LiH₃⁵⁺ as a rhombus, lowest π state: a lower bound from the local energy, built term by term

An electron moves around these fixed nuclei, with positions (x, y, z) in bohr:
  1: charge 3 at (0.42, 0, 0)
  2: charge 1 at (−5.84, 0, 0)
  3: charge 1 at (−2.71, 1.8, 0)
  4: charge 1 at (−2.71, −1.8, 0)
E is the lowest level that is odd in z. In atomic units, without the constant repulsion between the nuclei, H = −∇²/2 + V, where V is the sum over the nuclei of −(charge)/(distance from the nucleus). The lowest such state is χ = z times a positive function, as it has no nodes beyond those that its symmetry forces. Since ∇²χ = 0, ∇²(χf) = χΔf, where Δf = ∇²f + 2∇χ·∇f/χ.
A variational calculation with many Gaussians gives E ≈ −1.8274 (computed). The task is to prove a lower bound without a basis set.

Terms that are alike share a coefficient, and are written as sums:
  Σ is over all the nuclei
  Σ_A is over nucleus 1
  Σ_B is over nucleus 2
  Σ_C is over nuclei 3 and 4
  Σ_K is over the pairs (1, 3) and (1, 4), 3.6 apart
  Σ_L is over the pairs (2, 3) and (2, 4), 3.6 apart
  Σ_M is over the pair (3, 4), 3.6 apart
Inside a sum, a is the electron's distance from the first nucleus and b from the second. So |∇a| = 1 and Δa = 4/a, and c = ∇a·∇b is the cosine of the angle between the directions to the two nuclei. Also r² = x² + y² + z².

The local energy of φ = χ exp(−S) is
  W = Hφ/φ = V + ΔS/2 − |∇S|²/2.
For any state ψ of this symmetry, integration by parts gives ⟨ψ|H − W|ψ⟩ = ∫|∇ψ − ψ∇φ/φ|²/2 ≥ 0, so E ≥ inf W (Barta's inequality). Here S must be finite inside the region. It may have cusps, but no kink across a surface, which would add a delta function to W. W is concave in the coefficients of S, so optimizing them is a convex problem with one constraint for each configuration, and only a few constraints are active. Adding a multiple of f to S changes W at the rate Δf/2 − ∇S·∇f. It can raise the best bound by at most its coefficient times the sum of these rates, weighted by the active constraints' Lagrange multipliers. Limits are for ε → 0⁺. Where W diverges, the constraint is that its leading coefficient is not negative, and the rates are those of that coefficient. The rates use the printed coefficients. Multipliers and optimized values are only computed. The multipliers add up to 1, apart from those where W diverges, and negligible ones are left out. “Proved” means that W ≥ the bound was verified for all configurations by interval arithmetic on boxes, with 1/r as a coordinate far away, and with each pole bounded through its coefficient. Proved bounds are rounded down, and the gaps and their percentages come from the bounds and E as printed.

Start with S = α Σ_A(a) + β Σ_B(a) + γ Σ_C(a), a product of orbitals on all the nuclei. W's poles at the nuclei must not be negative, so α ≥ 3/2, β ≥ 1/2 and γ ≥ 1/2. But far away all the ∇a are parallel, so |∇S|² tends to at least 9, and the best bound is only −9/2. S needs each cusp only near its own nucleus.

Each new term comes from a scan of simple ones, with additive constants sized from the variational calculation. Every candidate in turn is added, with all the coefficients roughly optimized, and one is picked by how close its bound comes to the computed E, with a penalty for a long formula. The other candidates shown are sampled afterwards, favouring those that gain, but leaving out any that beat it or nearly tie. Pairs of the candidates shown are tried too, though some may be skipped. A pair is kept only if it looks clearly better than those tried that include the term picked and have no tiny coefficient. The search also tries dropping a term that it added earlier, or changing any additive constant in it. These tries are reported only when they are adopted.

Round 1. About 310 candidates are tried for a term δf, including these:
  f = ln(Σ_A(exp(−1.5a)) + Σ_B(exp(−1.5a)) + 1.5 Σ_C(exp(−1.5a))).
  f = Σ_M((a − b)²), Δf = Σ_M(20 − 8a/b − 8b/a − 4c).
  f = Σ_A(1/(0.5 + a²)), Δf = Σ_A(8a²/(0.5 + a²)³ − 10/(0.5 + a²)²).
  f = 1/Σ(1/(5 + a)), for which, with m for the sum, ∇m = Σ((−1/(5 + a)²)∇a), Δm = Σ(2/(5 + a)³ − 4/(a(5 + a)²)) and Δf = 2|∇m|²/m³ − Δm/m².
  f = ln(2 Σ_A(exp(−0.8a)) + Σ_B(exp(−0.8a)) + Σ_C(exp(−0.8a))).
With all the coefficients optimized again:
  f | best δ | bound
  ln(Σ_A(exp(−1.5a)) + Σ_B(exp(−1.5a)) + 1.5 Σ_C(exp(−1.5a))) | −0.34 | −1.902
  Σ_M((a − b)²) | −0.089 | −2.225
  Σ_A(1/(0.5 + a²)) | no gain (meaning under about 1% of what is left to gain)
  1/Σ(1/(5 + a)) | 6.8 | −1.913
  ln(2 Σ_A(exp(−0.8a)) + Σ_B(exp(−0.8a)) + Σ_C(exp(−0.8a))) | −0.79 | −1.860
Keep ln(2 Σ_A(exp(−0.8a)) + Σ_B(exp(−0.8a)) + Σ_C(exp(−0.8a))), so that S = α Σ_A(a) + β Σ_B(a) + γ Σ_C(a) + δ ln(2 Σ_A(exp(−0.8a)) + Σ_B(exp(−0.8a)) + Σ_C(exp(−0.8a))).
With δ = −0.8, γ = 0, β = 0.1 and α = 0.95, E ≥ −1.862 is proved, which leaves a gap of 0.035 to the computed E.
At the optimum, the active constraints are:
  (1) (−0.5, 0, 1.4), 1.7 from nucleus 1: multiplier 0.7
  (2) (1.34, 0, 0), 0.92 from nucleus 1: multiplier 0.29
  (3) (−3.3, 2, 0), 0.62 from nucleus 3: multiplier 0.01

Round 2. About 300 candidates are tried for a term ηf, including these:
  f = Σ_M(ln(a² + b²)), Δf = Σ_M(20/(a² + b²) − 4a²/(a² + b²)² − 4b²/(a² + b²)² − 8abc/(a² + b²)²).
  f = Σ_K(a/(a + b)), Δf = Σ_K(4/(a(a + b)) − 2(3 + c)/(a + b)² − 4a/(b(a + b)²) + 4a(1 + c)/(a + b)³).
  f = Σ_K(1/(a + b)), Δf = Σ_K(−4/(a(a + b)²) − 4/(b(a + b)²) + 4(1 + c)/(a + b)³).
One more from the sample is left out, because its weighted sum of rates is unreliable.
With all the coefficients optimized again:
  f | rates at (1), (2), (3) | weighted sum | best η | bound
  Σ_M(ln(a² + b²)) | 0.26, −0.53, −0.088 | 0.027 | no gain
  Σ_K(a/(a + b)) | −0.15, 0.13, −0.32 | −0.071 | −0.16 | −1.851
  Σ_K(1/(a + b)) | 0.012, 0.092, 0.027 | 0.035 | 0.34 | −1.850
Keep Σ_K(1/(a + b)), so that S = α Σ_A(a) + β Σ_B(a) + γ Σ_C(a) + δ ln(2 Σ_A(exp(−0.8a)) + Σ_B(exp(−0.8a)) + Σ_C(exp(−0.8a))) + η Σ_K(1/(a + b)).
With η = 0.34, δ = −0.85, γ = 0.048, β = 0.04 and α = 0.913, E ≥ −1.851 is proved, which leaves a gap of 0.024.
At the optimum, the active constraints are:
  (1) (−0.26, 0, 1.74), 1.9 from nucleus 1: multiplier 0.44
  (2) (1.43, 0, 0), 1.0 from nucleus 1: multiplier 0.32
  (3) (−0.7, 0, 0), 1.1 from nucleus 1: multiplier 0.2
  (4) (−4, 2.2, 0), 1.4 from nucleus 3: multiplier 0.04

Round 3. About 300 candidates are tried for a term ζf, including these:
  f = Σ_M(ln(5 + ab)), Δf = Σ_M(4a/(b(5 + ab)) + 4b/(a(5 + ab)) + 2c/(5 + ab) − a²/(5 + ab)² − b²/(5 + ab)² − 2abc/(5 + ab)²).
  f = Σ_C(ln(5 + a)), Δf = Σ_C(4/(a(5 + a)) − 1/(5 + a)²).
  f = ln(Σ_A(exp(−1.5a)) + Σ_B(exp(−1.5a)) + 2 Σ_C(exp(−1.5a))).
  f = ln(0.7 Σ_A(exp(−1.2a)) + Σ_B(exp(−1.2a)) + Σ_C(exp(−1.2a))).
  f = Σ_L(ln(a + b)), Δf = Σ_L(4/(a(a + b)) + 4/(b(a + b)) − 2(1 + c)/(a + b)²).
With all the coefficients optimized again:
  f | rates at (1), (2), (3), (4) | weighted sum | best ζ | bound
  Σ_M(ln(5 + ab)) | −0.00213, −0.415, 0.671, −0.116 | −0.0042 | −0.23 | −1.8494
  Σ_C(ln(5 + a)) | 0.00420, −0.241, 0.406, −0.0785 | 0.0028 | 0.74 | −1.8483
  ln(Σ_A(exp(−1.5a)) + Σ_B(exp(−1.5a)) + 2 Σ_C(exp(−1.5a))) | 0.76, −0.41, −0.50, 0.0096 | 0.10 | 0.12 | −1.8406
  ln(0.7 Σ_A(exp(−1.2a)) + Σ_B(exp(−1.2a)) + Σ_C(exp(−1.2a))) | 0.55, −0.29, −0.53, 0.061 | 0.046 | 0.27 | −1.8382
  Σ_L(ln(a + b)) | 0.021, −0.45, 0.76, 0.19 | 0.025 | 0.12 | −1.8478
Keep ln(0.7 Σ_A(exp(−1.2a)) + Σ_B(exp(−1.2a)) + Σ_C(exp(−1.2a))), so that S = α Σ_A(a) + β Σ_B(a) + γ Σ_C(a) + δ ln(2 Σ_A(exp(−0.8a)) + Σ_B(exp(−0.8a)) + Σ_C(exp(−0.8a))) + η Σ_K(1/(a + b)) + ζ ln(0.7 Σ_A(exp(−1.2a)) + Σ_B(exp(−1.2a)) + Σ_C(exp(−1.2a))).
With ζ = 0.27, η = 0.35, δ = −1.37, γ = 0.049, β = 0.021 and α = 0.831, E ≥ −1.8387 is proved, which leaves a gap of 0.011.
At the optimum, the active constraints are:
  (1) (0.1, 0, 1.7), 1.7 from nucleus 1: multiplier 0.63
  (2) (1.36, 0, 0), 0.94 from nucleus 1: multiplier 0.15
  (3) (−1.1, 0.7, 0), 1.7 from nucleus 1: multiplier 0.15
  (4) (−0.8, 0, 1.9), 2.3 from nucleus 1: multiplier 0.07
  (5) (0.42 + ε, 0, 0), on nucleus 1: εW → 2α − 1.51δ − 0.307η − 2.31ζ − 3 (to three digits), multiplier 0.095

Round 4. About 290 candidates are tried for a term κf, including these:
  f = Σ_K(a/(5 + b)), Δf = Σ_K(4/(a(5 + b)) − 4a/(b(5 + b)²) − 2c/(5 + b)² + 2a/(5 + b)³).
  f = Σ_L((a − b)²/(a + b)²), Δf = Σ_L(8(a − b)/(a(a + b)²) − 8(a − b)/(b(a + b)²) + 4(1 − c)/(a + b)² − 8(a − b)²/(a(a + b)³) − 8(a − b)²/(b(a + b)³) + 12(1 + c)(a − b)²/(a + b)⁴).
  f = Σ_K((a − b)²), Δf = Σ_K(20 − 8a/b − 8b/a − 4c).
  f = Σ_M(ln(a + b)), Δf = Σ_M(4/(a(a + b)) + 4/(b(a + b)) − 2(1 + c)/(a + b)²).
  f = y²/√(5 + r²), Δf = −9y²/((5 + r²)√(5 + r²)) + 3r²y²/((5 + r²)²√(5 + r²)) + 2/√(5 + r²).
  f = Σ_M(1/(5 + ab)), Δf = Σ_M(−4a/(b(5 + ab)²) − 4b/(a(5 + ab)²) − 2c/(5 + ab)² + 2a²/(5 + ab)³ + 2b²/(5 + ab)³ + 4abc/(5 + ab)³).
With all the coefficients optimized again:
  f | rates at (1), (2), (3), (4), (5) | weighted sum | best κ | bound
  Σ_K(a/(5 + b)) | −0.081, 0.10, −0.044, −0.13, 0.46 | −0.0080 | −0.41 | −1.8355
  Σ_L((a − b)²/(a + b)²) | 0.030, 0.034, −0.21, 0.043, 0 | −0.0045 | −0.048 | −1.8380
  Σ_K((a − b)²) | 5.0, −21, 9.1, 6.0, −29 | −0.97 | −0.0012 | −1.8371
  Σ_M(ln(a + b)) | −0.050, −0.26, 0.54, 0.018, 0 | 0.012 | 0.081 | −1.8379
  y²/√(5 + r²) | 0.36, 0.38, 0.0037, 0.33, 0 | 0.31 | 0.0029 | −1.8374
  Σ_M(1/(5 + ab)) | 0.0065, 0.019, −0.057, 0.0018, 0 | −0.0015 | −0.93 | −1.8372
Keep Σ_K(a/(5 + b)), so that S = α Σ_A(a) + β Σ_B(a) + γ Σ_C(a) + δ ln(2 Σ_A(exp(−0.8a)) + Σ_B(exp(−0.8a)) + Σ_C(exp(−0.8a))) + η Σ_K(1/(a + b)) + ζ ln(0.7 Σ_A(exp(−1.2a)) + Σ_B(exp(−1.2a)) + Σ_C(exp(−1.2a))) + κ Σ_K(a/(5 + b)).
With κ = −0.4, ζ = 0.26, η = 0.24, δ = −1.27, γ = 0.034, β = 0.0353 and α = 0.974, E ≥ −1.8357 is proved, which leaves a gap of 0.0083.
At the optimum, the active constraints with the largest multipliers are:
  (1) (0.42, 0, 1.45), 1.5 from nucleus 1: multiplier 0.635
  (2) (1.34, 0, 0), 0.92 from nucleus 1: multiplier 0.1
  (3) (−0.3, 0, 0), 0.72 from nucleus 1: multiplier 0.09
  (4) (−1.1, 0.9, 0), 1.8 from nuclei 1 and 3: multiplier 0.08

Round 5. About 290 candidates are tried for a term νf, including these:
  f = ln(30 Σ_A(exp(−0.8a)) + Σ_B(exp(−0.8a)) + Σ_C(exp(−0.8a))).
  f = Σ_K(ln(a² + b²)), Δf = Σ_K(20/(a² + b²) − 4a²/(a² + b²)² − 4b²/(a² + b²)² − 8abc/(a² + b²)²).
  f = Σ_K(ab/(a + b)), Δf = Σ_K(4a/(b(a + b)) + 4b/(a(a + b)) + 2c/(a + b) − 2a(3 + c)/(a + b)² − 2b(3 + c)/(a + b)² + 4ab(1 + c)/(a + b)³).
  f = x²y²/(5 + r²)², Δf = 2x²/(5 + r²)² + 2y²/(5 + r²)² − 52x²y²/(5 + r²)³ + 24r²x²y²/(5 + r²)⁴.
  f = ln(Σ_A(exp(−0.8a)) + Σ_B(exp(−0.8a)) + 0.03 Σ_C(exp(−0.8a))).
With all the coefficients optimized again:
  f | best ν | bound
  ln(30 Σ_A(exp(−0.8a)) + Σ_B(exp(−0.8a)) + Σ_C(exp(−0.8a))) | −0.43 | −1.8338
  Σ_K(ln(a² + b²)) | 0.015 | −1.8351
  Σ_K(ab/(a + b)) | −0.0040 | −1.8352
  x²y²/(5 + r²)² | no gain
  ln(Σ_A(exp(−0.8a)) + Σ_B(exp(−0.8a)) + 0.03 Σ_C(exp(−0.8a))) | −0.16 | −1.8350
Keep ln(30 Σ_A(exp(−0.8a)) + Σ_B(exp(−0.8a)) + Σ_C(exp(−0.8a))), so that S = α Σ_A(a) + β Σ_B(a) + γ Σ_C(a) + δ ln(2 Σ_A(exp(−0.8a)) + Σ_B(exp(−0.8a)) + Σ_C(exp(−0.8a))) + η Σ_K(1/(a + b)) + ζ ln(0.7 Σ_A(exp(−1.2a)) + Σ_B(exp(−1.2a)) + Σ_C(exp(−1.2a))) + κ Σ_K(a/(5 + b)) + ν ln(30 Σ_A(exp(−0.8a)) + Σ_B(exp(−0.8a)) + Σ_C(exp(−0.8a))).
With ν = −0.4, κ = −0.76, ζ = 0.2, η = 0.12, δ = −1.007, γ = 0.021, β = 0.05 and α = 0.854, E ≥ −1.8341 is proved, which leaves a gap of 0.0067.
At the optimum, the active constraints are:
  (1) (0.2, 0, 1.3), 1.3 from nucleus 1: multiplier 0.4
  (2) (1.3, 0, 0), 0.88 from nucleus 1: multiplier 0.21
  (3) (−1, 1.1, 2.5), 3.1 from nuclei 1 and 3: multiplier 0.19
  (4) (−1.1, 0.6, 0), 1.6 from nucleus 1: multiplier 0.09
  (5) (−0.6, 0, 0), 1.0 from nucleus 1: multiplier 0.08
  (6) (−4.4, 4.6, 0), 3.3 from nucleus 3: multiplier 0.03

Round 6. About 290 candidates are tried for a term τf, including these:
  f = Σ_K(ln(2 + ab)), Δf = Σ_K(4a/(b(2 + ab)) + 4b/(a(2 + ab)) + 2c/(2 + ab) − a²/(2 + ab)² − b²/(2 + ab)² − 2abc/(2 + ab)²).
  f = ln(Σ_A(exp(−0.8a)) + 30 Σ_B(exp(−0.8a)) + Σ_C(exp(−0.8a))).
  f = Σ_K(1/(a² + b²)), Δf = Σ_K(−20/(a² + b²)² + 8a²/(a² + b²)³ + 8b²/(a² + b²)³ + 16abc/(a² + b²)³).
Two more from the sample are left out, because their weighted sums of rates are unreliable.
With all the coefficients optimized again:
  f | rates at (1), (2), (3), (4), (5), (6) | weighted sum | best τ | bound
  Σ_K(ln(2 + ab)) | −0.26, 0.12, −0.70, 0.61, 1.0, −0.92 | −0.10 | −0.0035 | −1.8336
  ln(Σ_A(exp(−0.8a)) + 30 Σ_B(exp(−0.8a)) + Σ_C(exp(−0.8a))) | 0.11, −0.12, 0.22, −0.70, −0.71, 0.58 | −0.042 | −0.097 | −1.8311
  Σ_K(1/(a² + b²)) | 0.017, 0.058, 0.042, −0.27, −0.28, 0.015 | −0.019 | −0.092 | −1.8330
Keep ln(Σ_A(exp(−0.8a)) + 30 Σ_B(exp(−0.8a)) + Σ_C(exp(−0.8a))), so that S = α Σ_A(a) + β Σ_B(a) + γ Σ_C(a) + δ ln(2 Σ_A(exp(−0.8a)) + Σ_B(exp(−0.8a)) + Σ_C(exp(−0.8a))) + η Σ_K(1/(a + b)) + ζ ln(0.7 Σ_A(exp(−1.2a)) + Σ_B(exp(−1.2a)) + Σ_C(exp(−1.2a))) + κ Σ_K(a/(5 + b)) + ν ln(30 Σ_A(exp(−0.8a)) + Σ_B(exp(−0.8a)) + Σ_C(exp(−0.8a))) + τ ln(Σ_A(exp(−0.8a)) + 30 Σ_B(exp(−0.8a)) + Σ_C(exp(−0.8a))).
With τ = −0.1, ν = −1.3, κ = −0.7, ζ = 0.06, η = 0.17, δ = −0.337, γ = 0.0433, β = 0.0163 and α = 0.4069, E ≥ −1.8313 is proved, which leaves a gap of 0.0039.

In all, S = 0.4069 Σ_A(a) + 0.0163 Σ_B(a) + 0.0433 Σ_C(a) − 0.337 ln(2 Σ_A(exp(−0.8a)) + Σ_B(exp(−0.8a)) + Σ_C(exp(−0.8a))) + 0.17 Σ_K(1/(a + b)) + 0.06 ln(0.7 Σ_A(exp(−1.2a)) + Σ_B(exp(−1.2a)) + Σ_C(exp(−1.2a))) − 0.7 Σ_K(a/(5 + b)) − 1.3 ln(30 Σ_A(exp(−0.8a)) + Σ_B(exp(−0.8a)) + Σ_C(exp(−0.8a))) − 0.1 ln(Σ_A(exp(−0.8a)) + 30 Σ_B(exp(−0.8a)) + Σ_C(exp(−0.8a)))
gives E ≥ −1.8313. The gap is 0.21% of the binding energy, −E.